Weighted clusters for the transverse-field Ising ferromagnet on a six-coordinated hexagonal net, J = (−0.8, −1), h = 5

Spins 1/2 with Pauli matrices X, Y, Z sit on an infinite six-coordinated hexagonal net. Its 3D cell has six sites (A1 to A6), and A2(1,0,0) is A2 shifted by (1,0,0) cells. Each cell's 18 bonds form two symmetry classes:
class 1, J₁ = −0.8: A1–A2, A1–A2(1,0,0), A1–A3, A1–A3(0,−1,0), A2–A6, A2–A6(1,1,0), A3–A4, A3–A4(1,1,0), A4–A5, A4–A5(−1,0,0), A5–A6(1,0,−1), A5–A6(1,1,−1) (making a connected net)
class 2, J₂ = −1: A1–A4(1,0,1), A1–A6(1,0,−1), A2–A3(0,0,1), A2–A5, A3–A5(0,0,1), A4–A6 (making chains)
H = Σ J ZᵢZⱼ − h Σ Xᵢ counts each bond once, with h = 5. Bound the ground-state energy per site, e.

Bounds are rounded outwards (lower ones down, upper ones up). Unless stated otherwise, gaps and percentages come from the printed numbers.

Let z₁, z₂ be the means of ⟨ZZ⟩ over each class and x that of ⟨X⟩ over the sites. Then e = −1.6 z₁ − z₂ − 5x. A site's X term anticommutes with its half of its bonds, of norm 2.6. Their squares add, so e ≥ −√(5² + 2.6²) ≥ −5.6357.

Any state bounds e from above. These repeat a unit along the given cell vectors, perhaps with commuting or disjoint gates on top, so that interval arithmetic can evaluate them on the infinite lattice.
optimized unit | repeated by | e ≤
six unentangled spins | (1,0,0) (0,1,0) (0,0,1) | −5.0038
six spins with 18 commuting gates exp(−iθSᶻSᶻ), one a bond, in local axes | (1,0,0) (0,1,0) (0,0,1) | −5.1107
one 16-site and one 8-site cluster | (1,2,0) (1,0,1) (1,0,−1) | −5.0560
one 12-site cluster joined by three 4-site gates | (1,0,0) (0,1,0) (0,0,2) | −5.0906

For Anderson's cluster bound, spread one cell's total couplings, −9.6 for z₁, −6 for z₂ and −30 for x, over the matching terms in a cluster, to make an operator W. Averaged over its symmetry copies, ⟨W⟩ = 6e in the ground state, so e ≥ λ/6 for its lowest eigenvalue λ. The weights can be tuned, and other terms added with weights that cancel over equivalent places, since neither changes that average. These are six of 50 clusters tried with tuned weights, each the best trade-off of bound and simplicity in its size range, except V, picked as a weaker contrast:
I, A1 with four of its six neighbours: A1, A2, A3, A4(1,0,1), A6(1,0,−1)
II, A1 with its six neighbours: A1, A2, A3, A2(1,0,0), A3(0,−1,0), A4(1,0,1), A6(1,0,−1)
III, A1 with its six neighbours and two further sites: A1, A2, A3, A2(1,0,0), A3(0,−1,0), A4(1,0,1), A6(1,0,−1), A2(0,−1,−1), A3(1,0,1)
IV, A1 with its six neighbours and four further sites: A1, A2, A3, A2(1,0,0), A3(0,−1,0), A4(1,0,1), A6(1,0,−1), A5, A5(0,0,1), A5(0,−1,0), A5(1,0,1)
V, a pentagon with six of its 19 neighbours: A1, A2, A6, A4, A3, A5, A5(0,0,1), A6(1,1,0), A6(1,0,−1), A4(1,1,0), A4(1,0,1)
VI, A1 with its six neighbours and six further sites: A1, A2, A3, A2(1,0,0), A3(0,−1,0), A4(1,0,1), A6(1,0,−1), A5, A5(0,0,1), A4(1,0,0), A6(1,0,0), A2(0,−1,−1), A3(1,0,1)

The table has certified lower bounds on e, with the number of free weights in brackets. The gap is from a row's best bound to the best trial state's energy, relative to that energy's magnitude, 5.1107.
cluster | sites | bonds by class | equal weights | tuned weights | added pair terms | added three-site terms | gap | seconds
I | 5 | 2+2 | −5.4610 | −5.2718 (2) | none free | none free | 3.2% | 0.1
II | 7 | 4+2 | −5.4318 | −5.2013 (4) | −5.2013 (6) | none free | 1.8% | 0.1
III | 9 | 6+4 | −5.3372 | −5.1901 (7) | −5.1828 (16) | −5.1828 (44) | 1.4% | 1
IV | 11 | 8+4 | −5.3490 | −5.1834 (9) | −5.1723 (35) | not run | 1.2% | 3
V | 11 | 10+6 | −5.2572 | −5.2111 (11) | −5.2028 (38) | not run | 1.8% | 3
VI | 13 | 12+7 | −5.2550 | −5.1774 (14) | −5.1631 (69) | not run | 1.0% | 44
On VI, tuned weights close 54% of the gap from −5.2550 and added pair terms 9.9%. The 9 sites of III beat the 11 of V by 0.02.

Number the sites of III from 1 to 9. Each row's terms share its weight evenly.
for | terms | equal weight | mean in a ground state of that W | tuned weight
z₁ | 1–2, 1–3 | −3.2 | 0.273 | −4.3
z₁ | 1–4, 1–5 | −3.2 | 0.310 | −4.8
z₁ | 6–9, 7–8 | −3.2 | 0.281 | −0.5
z₂ | 1–6, 1–7 | −3 | 0.298 | −5.6
z₂ | 4–9, 5–8 | −3 | 0.271 | −0.4
x | 1 | −10/3 | 0.801 | −20.3
x | 2, 3 | −20/3 | 0.960 | −2.1
x | 4, 5 | −20/3 | 0.921 | −3.4
x | 6, 7 | −20/3 | 0.922 | −4
x | 8, 9 | −20/3 | 0.929 | −0.2
Equal weights let x be 0.801 on site 1 but 0.960 on the equivalent site 2. Tuning gives these two terms the weights −20 and −1.1, and both means become 0.936 in a mixture of the tuned W's lowest states. With these rounded weights, interval Cholesky factorization proves W ≥ −31.1406, so e ≥ −5.1901.

That optimum still tells apart operators that the lattice makes equivalent. Added terms equalize the sets (a) and (b) in turn, each the best of up to four tried, using two of the nine further free weights.
set | added terms | mean just before its turn | weight
(a) | Z₁Z₈, Z₁Z₉ | 0.102 | −2.1
(a) | Z₂Z₇, Z₃Z₆ | 0.187 | 2.1
(b) | Y₁Y₈, Y₁Y₉ | −0.015 | −1.4
(b) | Y₂Y₇, Y₃Y₆ | −0.003 | 1.4
The ten earlier weights are now −4.9, −4.7, 0, −5.8, −0.2, −23, −1, −3.2, −1.8, −1. With this rounding, W ≥ −31.1055, so e ≥ −5.1843, a gain of 0.0058. With unrounded weights, the two steps bring 77% and 23% of the gain. The table's −5.1828 comes from a separate certificate, with all 16 free weights tuned to seven decimals.

The best lower bound is the table's entry for VI with added pair terms, whose certificate isn't printed. So −5.1631 ≤ e ≤ −5.1107, which is 0.1069 to 0.1593 below the unentangled state's −5.0038. Quantum Monte Carlo on 1296 sites at temperature 1/10 gives an uncertified −5.1205 ± 0.0012, 81% of the way from the lower bound to the upper.
uncertified mean | optimum of cluster VI | best trial state | difference × coefficient in e
z₁ | 0.1604 | 0.0755 | 0.1358
z₂ | 0.1761 | 0.0947 | 0.0814
x | 0.9461 | 0.9791 | −0.1650
The last column adds up to 0.0522, which differs from cluster VI's gap of 0.0524 owing to rounding.

Retuning cluster IV, without added terms, at other values of h gives these bounds, beside its uncertified means:
h | e ≥ | z₁ | z₂ | x
2 | −2.9905 | 0.84 | 0.85 | 0.40
3 | −3.5058 | 0.60 | 0.61 | 0.65
4 | −4.2745 | 0.31 | 0.32 | 0.86
6 | −6.1382 | 0.13 | 0.14 | 0.97
7 | −7.1110 | 0.10 | 0.11 | 0.98
9 | −9.0799 | 0.07 | 0.07 | 0.99
Used as a trial state at another h, the original ground state has energy e + (−x)(h − 5), which can't be below that row's bound. Since e ≤ −5.1107, h = 9 gives x ≤ (−9.0799 + 5.1107)/(−4) ≤ 0.993 and h = 4 gives x ≥ (−4.2745 + 5.1107)/1 ≥ 0.836.